Temple's inequality for a cosh-type well in three-dimensional hyperbolic space

(a) A particle in three-dimensional hyperbolic space of curvature −1 has H = −∇² + V with V = (1/4) cosh⁴r + 4 cosh²r (ħ²/2m = 1), where r is the distance from a fixed point. E₀ is its lowest energy. Enclose E₀ from the mean and variance of H in simple states, with a proved bound on the next level.
(b) As in (a), with V = 2 cosh⁴r + 4 cosh²r.

Bounds are rounded outwards (lower ones down, upper ones up), and energy variances are rounded up. Gaps and percentages come from the rounded numbers as printed.

(a) The ground state has no node, so work among radial states. Here ∇²ψ = ψ″ + 2ψ′ coth r, with weight sinh²r. Put y = sech²r ∈ (0, 1], so that y′ = −2y tanh r, tanh²r = 1 − y and V = 1/(4y²) + 4/y.

Let E₁ be the next level in this sector. The Pöschl–Teller potential V₀ = −30y has levels eₙ = 1 − (4 − 2n)² for n < 2, and a continuum from 1. Since
  y²(V − V₀ − 23) = 1/4 + 4y − 23y² + 30y³ = (y − 2/5)²(1 + 30y) + 9/100 ≥ 0
min–max gives E₁ ≥ −3 + 23 = 20.

If E₁ ≥ ρ, then (H − E₀)(H − ρ) ≥ 0, so a state of mean energy η < ρ and variance σ² gives Temple's bounds η − σ²/(ρ − η) ≤ E₀ ≤ η. Take ρ = 20.

For ψ = φ = (sech r)^(11/2), (H + 77/4)ψ = (1/(4y²) + 4/y + 143y/4)φ. Averaging over the normalized φ², ⟨yⁿ⁺¹⟩/⟨yⁿ⟩ = (2n + 9)/(2(n + 6)), so ⟨1/y⁴⟩ = 128/7, ⟨1/y³⟩ = 32/7, ⟨1/y²⟩ = 16/7, ⟨1/y⟩ = 10/7, ⟨y⟩ = 3/4 and ⟨y²⟩ = 33/56. Then
  (ψ, (H + 77/4)ψ) = ⟨1/(4y²) + 4/y + 143y/4⟩ = 4/7 + 40/7 + 429/16 = 3707/112
  ‖(H + 77/4)ψ‖² = ⟨1/(16y⁴) + 2/y³ + 16/y² + 143/(8y) + 286 + 20449y²/16⟩ = 8/7 + 64/7 + 256/7 + 715/28 + 286 + 674817/896 = 995937/896
so η = −77/4 + 3707/112 = 1551/112 and σ² = 995937/896 − (3707/112)² < 16.1. Thus E₀ ≥ 1551/112 − 16.1/(20 − 1551/112) > 11.23.

So 11.23 ≤ E₀ ≤ 13.85, a gap of 30% of the zero-point energy (8.68). Numerically (uncertified) E₀ ≈ 12.926. On the same scale the lower bound misses it by 20%, and the upper by 11%. By Eckart's inequality this state has a squared overlap of at least (ρ − η)/(ρ − E₀) ≥ (689/112)/(20 − 11.23) ≥ 0.7 with the true one.

(b) Put y = sech²r ∈ (0, 1], so that y′ = −2y tanh r, tanh²r = 1 − y and V = 2/y² + 4/y.

The Pöschl–Teller potential V₀ = −42y has levels eₙ = 1 − (5 − 2n)² for n < 5/2, and a continuum from 1. Since
  y²(V − V₀ − 73/2) = 2 + 4y − 73y²/2 + 42y³ = (y − 1/2)²(7/2 + 42y) + 2(y − 3/4)² ≥ 0
min–max gives E₁ ≥ −8 + 73/2 = 57/2.

Take ρ = 57/2.

For ψ = φ = sech⁶r, (H + 24)ψ = (2/y² + 4/y + 42y)φ. Averaging over the normalized φ², ⟨yⁿ⁺¹⟩/⟨yⁿ⟩ = 2(n + 5)/(2n + 13), so ⟨1/y⁴⟩ = 1155/128, ⟨1/y³⟩ = 231/64, ⟨1/y²⟩ = 33/16, ⟨1/y⟩ = 11/8, ⟨y⟩ = 10/13 and ⟨y²⟩ = 8/13. Then
  (ψ, (H + 24)ψ) = ⟨2/y² + 4/y + 42y⟩ = 33/8 + 11/2 + 420/13 = 4361/104
  ‖(H + 24)ψ‖² = ⟨4/y⁴ + 16/y³ + 16/y² + 168/y + 336 + 1764y²⟩ = 1155/32 + 231/4 + 33 + 231 + 336 + 14112/13 = 740223/416
so η = −24 + 4361/104 = 1865/104 and σ² = 740223/416 − (4361/104)² < 21.1. Thus E₀ ≥ 1865/104 − 21.1/(57/2 − 1865/104) > 15.93.

So 15.93 ≤ E₀ ≤ 17.94, a gap of 17% of the zero-point energy (11.5). Numerically (uncertified) E₀ ≈ 17.475. On the same scale the lower bound misses it by 13%, and the upper by 4.0%. By Eckart's inequality this state has a squared overlap of at least (ρ − η)/(ρ − E₀) ≥ (1099/104)/(57/2 − 15.93) ≥ 0.84 with the true one.